The second light-hole miniband of a GaAs/AlGaAs superlattice with eight layers in 35.8 nm

At zero in-plane momentum, a light hole's envelope u(z) has H = −(d/dz) p (d/dz) + V, with p = (38.1/m) meV nm² for a relative mass m. These model layers repeat without end:

layer | material | d (nm) | V (meV) | m
1 | Al0.4Ga0.6As | 2 | 200 | 0.13
2 | GaAs | 10 | 0 | 0.09
3 | Al0.1Ga0.9As | 3.5 | 50 | 0.1
4 | Al0.4Ga0.6As | 1 | 200 | 0.13
5 | Al0.1Ga0.9As | 7 | 50 | 0.1
6 | Al0.2Ga0.8As | 0.8 | 100 | 0.11
7 | GaAs | 8 | 0 | 0.09
8 | Al0.1Ga0.9As | 3.5 | 50 | 0.1

Enclose miniband 2 for all Bloch vectors, in meV.

All bounds are rounded outwards (lower ones down, upper ones up). Widths, gaps and percentages come from the printed bounds.

A free (Neumann) cut lets u jump, so it can only lower the levels. A hard (Dirichlet) one forces u = 0, and can only raise them. Neither leaves any dependence on the Bloch vector. Cutting all eight interfaces leaves boxes with levels V + p(jπ/d)², from j = 0 if free and j = 1 if hard. Here p ≈ 293.1, 423.3, 381, 293.1, 381, 346.36, 423.3, 381 and pπ²/d² ≈ 723, 41.8, 307, 2893, 76.7, 5341, 65.3, 307. Rounded outwards, the free levels start 0, 0, 41 and the hard ones 42, 66, 127.

Cutting through the middles of layers 1, 4 and 6 leaves three wells.

between layers | lowest free levels ≥ | lowest hard levels ≤
1 and 4 | 16.65, 62.28 | 21.29, 82.73
4 and 6 | 59.49 | 107.93
6 and 1 | 13.61, 70.36 | 31.79, 116.70

Sorted, these put miniband 2 in [16.65, 31.79] and miniband 3 above 59.49, which proves a gap between them.

Each level is certified by a count. A layer's solution with end values u and w gives ⟨H − E⟩ = a(u² + w²) − 2buw, where q = √(|E − V|/p), a = pq cot qd and b = pq/sin qd (hyperbolic if E < V). Adding these forms gives an exact Schur complement, a cyclic matrix in which neighbouring interfaces couple by −b (the last by +b if u is antiperiodic). So the levels below E number Σ ⌊qd/π⌋, over layers with E > V, plus that matrix's negative pivots (Wittrick–Williams).

By Floquet theory the bottom of miniband 2 is the second antiperiodic level. At E = 22.01, with p and q unrounded in the later columns:

layer | E − V | q | qd | a | b
1 | −177.99 | 0.7793 | 1.559 | 249.560 | 100.576
2 | 22.01 | 0.2280 | 2.280 | −82.864 | 127.217
3 | −27.99 | 0.2710 | 0.949 | 139.707 | 94.095
4 | −177.99 | 0.7793 | 0.779 | 350.136 | 265.387
5 | −27.99 | 0.2710 | 1.897 | 108.020 | 31.687
6 | −77.99 | 0.4745 | 0.380 | 453.555 | 422.728
7 | 22.01 | 0.2280 | 1.824 | −24.992 | 99.710
8 | −27.99 | 0.2710 | 0.949 | 139.707 | 94.095

From the interface before layer 1, the diagonal is 389.267, 166.696, 56.843, 489.843, 458.156, 561.575, 428.563, 114.715 and the corner entry 94.095. These rounded entries have pivots 389, 141, −58.2, 642, 348, 559, 109, 0.16, of the same signs as the exact ones, so the count is 0 + 1 = 1 and the bottom is above 22.01.

The top of miniband 2 is the second periodic level. At E = 22.22:

layer | E − V | q | qd | a | b
1 | −177.78 | 0.7788 | 1.558 | 249.454 | 100.617
2 | 22.22 | 0.2291 | 2.291 | −85.104 | 129.032
3 | −27.78 | 0.2700 | 0.945 | 139.488 | 94.195
4 | −177.78 | 0.7788 | 0.779 | 350.071 | 265.418
5 | −27.78 | 0.2700 | 1.890 | 107.683 | 31.805
6 | −77.78 | 0.4739 | 0.379 | 453.500 | 422.755
7 | 22.22 | 0.2291 | 1.833 | −26.011 | 100.414
8 | −27.78 | 0.2700 | 0.945 | 139.488 | 94.195

From the interface before layer 1, the diagonal is 388.942, 164.350, 54.384, 489.559, 457.754, 561.183, 427.489, 113.477 and the corner entry −94.195. These rounded entries have pivots 389, 138, −66.0, 624, 345, 558, 107, −0.18, of the same signs as the exact ones, so the count is 0 + 2 = 2 and the top is below 22.22.

Bisecting on the same count gives the levels for each choice of cut:

cut at | bottom ≥ | top ≤ | excess over the last row's width | time
every interface | 0 | 66 | 3.4×10⁴% | –
every barrier | 16.65 | 31.79 | 7745% | 0.5 s
middle of layer 1 only | 21.580 | 22.311 | 279% | 0.1 s on average
middle of layer 2 only | 20.9 | 57.5 | 1.9×10⁴% | –
middle of layer 3 only | 21.96 | 23.42 | 656% | –
middle of layer 4 only | 22.016 | 22.213 | 2.1% | –
middle of layer 5 only | 21.30 | 22.94 | 750% | –
middle of layer 6 only | 18.9 | 31.2 | 6273% | –
middle of layer 7 only | 21.4 | 63.4 | 2.2×10⁴% | –
middle of layer 8 only | 18.79 | 26.70 | 3998% | –
no cut | 22.018 | 22.211 | – | 92 ms

The free cut in layer 6 loses about 3.1 at the bottom. Adding γu² just after it and subtracting γu² just before it changes nothing in the uncut crystal, but makes the bound 19.636 at γ = 60, 22.018 at γ = 120 and 18.792 at γ = 240 meV nm. These γ are chosen from the uncut crystal's edge state, as about half, once and twice its p(du/dz)/u ≈ 120 there.

With no cut, the bottom is also at most 22.019 and the top at least 22.210, so the width lies in [0.191, 0.193]. Miniband 1 ends in [18.775, 18.776], so the gap below lies in [3.242, 3.244]. Miniband 3 starts in [63.785, 63.786], so the gap above lies in [41.574, 41.576].